TM gap above band 3 of a hexagonal photonic crystal of round rods, with plane group p31m

Light in the plane of an infinite crystal obeys −∇²E = (2πν)² εE, for the field perpendicular to the plane, where ν is 1 over the vacuum wavelength. The cell is spanned by two unit vectors 120° apart. With centres in fractional coordinates, ε = 16 in discs of radius 0.08 centred at (0, 0.4), (0.4, 0) and (0.6, 0.6); ε = 16 in discs of radius 0.04 centred at (0, 0.8), (0.2, 0.2) and (0.8, 0); and ε = 1 elsewhere. Bound max ν₃(k) and min ν₄(k) over the Brillouin zone.

Bounds, including that on |k|, are rounded outwards (lower ones down, upper ones up). So are the percentages that bound gap/midgap, which come from the printed bounds on ν.

Wave vectors are listed in the reciprocal basis, so exp(2πi G·r) is periodic for integers G = (h, j), and |G|² = (4/3)[h² + hj + j²]. The discs fill f = 3×π×0.08²/(√3/2) ≈ 0.06965 and 3×π×0.04²/(√3/2) ≈ 0.01741 of the cell. So ε has mean 2.306 and Fourier coefficients 15 × Σ f F S, where F = 2J₁(x)/x at x = 2π|G| × radius, and S is the mean of exp(−2πi G·r) over the centres. These are the first few, with each entry calculated from unrounded values:

G | G² | x | F | S | coefficient
(1, 0) | 4/3 | 0.58, 0.29 | 0.958, 0.990 | −0.206, 0.539 | −0.067
(1, 1) | 4 | 1.01, 0.50 | 0.879, 0.969 | −0.436 − 0.709i, −0.064 + 0.438i | −0.417 − 0.540i
(2, 0) | 16/3 | 1.16, 0.58 | 0.841, 0.958 | 0.539, −0.206 | 0.422
(2, 1) | 28/3 | 1.54, 0.77 | 0.733, 0.928 | −0.064 + 0.438i, −0.436 + 0.709i | −0.155 + 0.507i
(3, 0) | 12 | 1.74, 0.87 | 0.666, 0.908 | 0.539, −0.206 | 0.326
(2, 2) | 16 | 2.01, 1.01 | 0.573, 0.879 | −0.064 + 0.438i, −0.436 + 0.709i | −0.138 + 0.425i
(3, 1) | 52/3 | 2.09, 1.05 | 0.544, 0.869 | −0.436 − 0.709i, −0.064 + 0.438i | −0.262 − 0.303i

Write [g] for a function's matrix in the kept plane waves. Ritz's method, with [ε], gives upper bounds. By Cauchy–Schwarz, multiplication by a positive g is at least the operator that is [1/g]⁻¹ on those waves and 0 on the rest. Apply that to g = c − ε, with a constant c > 16. The omitted waves then decouple and see ε = c. So replacing [ε] by c − [1/g]⁻¹ gives lower bounds, so long as each omitted wave has |k + G|² ≥ cν².

Symmetry and time reversal leave 1/12 of the zone, a triangle with corners Γ = (0, 0), M = (1/2, 0) and K = (1/3, 1/3). There |k| ≤ 0.6667, so c = (least omitted |G| − 0.6667)²/0.77², rounded down, serves up to ν = 0.77. Where a coarse search puts the edges:

waves | next G² | c | ν₃ at Γ | ν₄ at M | time
13 | 16/3 | 4.55 | ≤ 0.579, no lower bound | ≤ 0.733, no lower bound | 3 ms
43 | 52/3 | 20.6 | [0.459, 0.529] | [0.535, 0.692] | 8 ms
121 | 48 | 66.1 | [0.5130, 0.5202] | [0.653, 0.672] | 45 ms
349 | 388/3 | 193 | [0.5182, 0.5197] | [0.6649, 0.6675] | 0.7 s

With 349 waves, the symmetry points and corners have:

k | vacuum ν² | ν₃ | ν₄
Γ | 0, 4/3 (×6) | [0.518, 0.520] | [0.716, 0.720]
M | 1/3 (×2), 1 (×2) | [0.496, 0.499] | [0.664, 0.668]
K | 4/9 (×3), 16/9 (×3) | [0.416, 0.419] | [0.667, 0.671]

The quadratic form is convex in k. So on a triangle, the top Ritz value in the centre's three lowest states is greatest at a corner, and bounds ν₃ from above. Five triangles give ν₃ ≤ 0.5253:

corners | its ν there
Γ, (1/8, 0), (1/12, 1/12) | 0.5253, 0.5169, 0.5158
(1/12, 1/12), (1/4, 0), (1/6, 1/6) | 0.5188, 0.5134, 0.4969
(1/8, 0), (1/4, 0), (1/12, 1/12) | 0.5170, 0.5099, 0.5161
(1/6, 1/6), M, K | 0.5081, 0.5248, 0.4326
(1/4, 0), M, (1/6, 1/6) | 0.5123, 0.5038, 0.5009

For ν₄, take the lower-bound form, replace it by its tangent in k at the centre, and add a large penalty, of rank three, on its own three lowest states there. The least eigenvalue is then at most ν₄², and concave in k, so it's least at a corner. Five triangles give ν₄ ≥ 0.6502:

corners | its ν there
Γ, (1/4, 0), (1/6, 1/6) | 0.7055, 0.6783, 0.6687
(1/6, 1/6), (1/3, 1/12), K | 0.6702, 0.6634, 0.6526
(1/4, 0), (1/3, 1/12), (1/6, 1/6) | 0.6790, 0.6659, 0.6748
(1/4, 0), M, (1/3, 1/12) | 0.6752, 0.6568, 0.6677
(1/3, 1/12), M, K | 0.6646, 0.6518, 0.6502

Now bisect the worst cell repeatedly, each half keeping its parent's bound if that is better.

triangles | max ν₃ ≤ | min ν₄ ≥ | gap/midgap ≥ | time
1 + 1 | 0.6098 | 0.6292 | 3.1% | 0.5 s
5 + 5 | 0.5253 | 0.6502 | 21.2% | 2.0 s
20 + 20 | 0.5197 | 0.6641 | 24.3% | 9.5 s
20 + 80 | 0.5197 | 0.6649 | 24.5% | 32 s

So 0.5197 < ν < 0.6649 has no TM mode. Conversely ν₃ ≥ 0.5182 at Γ and ν₄ ≤ 0.6675 at M, which encloses both edges and limits the ratio to 25.2%. Before rounding, the cutoff's uncertainty in those two levels makes up nearly all of the enclosures' combined width. Those two Ritz states hold 90% and 70% of their electric energy where ε = 16.

TE modes fill this gap: band 1 runs from 0 at Γ to above 0.592 at K and band 2 runs from below 0.537 at M to above 0.769 at Γ.

With 151 waves and other sizes:

radius | max ν₃ | min ν₄
0.065, 0.025 | [0.579, 0.592] | [0.764, 0.790]
0.075, 0.035 | [0.531, 0.542] | [0.684, 0.708]
0.085, 0.045 | [0.492, 0.502] | [0.618, 0.636]
0.095, 0.055 | [0.460, 0.469] | [0.563, 0.576]

Raising ε anywhere lowers every frequency, so 0.542 < ν < 0.618 stays free of TM modes even if each radius errs independently by up to 0.005.